Onsager's bound for 180 line charges in a quartic trap

180 classical line charges (or point vortices) move in a plane, each of charge q = 1. A pair at distance r has the energy −qq′ ln r, and the trap gives each particle ρ⁴/4, where ρ is its distance from the centre. Enclose the lowest energy E₀.

Bounds are rounded outwards (lower ones down, upper ones up). Gaps come from the printed bounds.

Onsager's idea is to smear each charge over a disc of radius a. By Newton's theorem that can only lower the repulsions, and it adds the self-energy q²(1/8 − ½ ln a). The result is a charged fluid, whose energy is convex in its density, so it can't lie below the fluid's equilibrium.

Averaging over the disc takes ρ² to ρ² + (1/2)a² and ρ⁴ to ρ⁴ + 2a²ρ² + (1/3)a⁴. With a = 0.24 (the best in a scan by steps of 0.01), a disc in the well W = ρ⁴/4 − 0.0576ρ²/2 thus has the true trap energy minus 0.00055296. In equilibrium Gauss's law puts the charge y = ρW′ = ρ⁴ − 0.0576ρ² within ρ, so the fluid runs from ρ = 0.24 to R = 3.66677, where y = 180. Its energy ∫ (−y ln ρ + W) dy is the rise of 0.1875ρ⁸ − 0.0336ρ⁶ + 0.00124416ρ⁴ between them, less 16200 ln R, which is −15002.917 with the unrounded edges and coefficients. Correcting 180 trap energies, and removing 180 self-energies of 0.83856, gives E₀ ≥ −15153.76. These other radii do worse:
a | coefficient of ρ²/2 | inner edge | outer edge | self-energy | lower bound
0.04 | −0.0016 | 0.04 | 3.663 | 1.7344 | −15270.0
0.14 | −0.0196 | 0.14 | 3.664 | 1.1081 | −15171.8
0.34 | −0.1156 | 0.34 | 3.671 | 0.6644 | −15169.1
0.44 | −0.1936 | 0.44 | 3.676 | 0.5355 | −15208.5
0.64 | −0.4096 | 0.64 | 3.691 | 0.3481 | −15347.7

The best of 79 numerical descents gives −15153.76 ≤ E₀ ≤ −15149.00. Its particles lie at these ρ:
fluid | crystal | 2a | median distance to the nearest particle
0.24–3.67 | 12 at 1.54, 12 at 2.15, 12 at 2.25, 36 at 2.68–2.76, 48 at 3.10–3.17, 60 at 3.49–3.51 | 0.48 | 0.39

Overlapping discs account for 16.6% of the gap (uncertified, from unrounded values): 264 pairs within 0.48, the closest at 0.35. The rest is the smeared crystal's energy above the fluid's. Relative to Σq² = 180, the gap is 2.6%.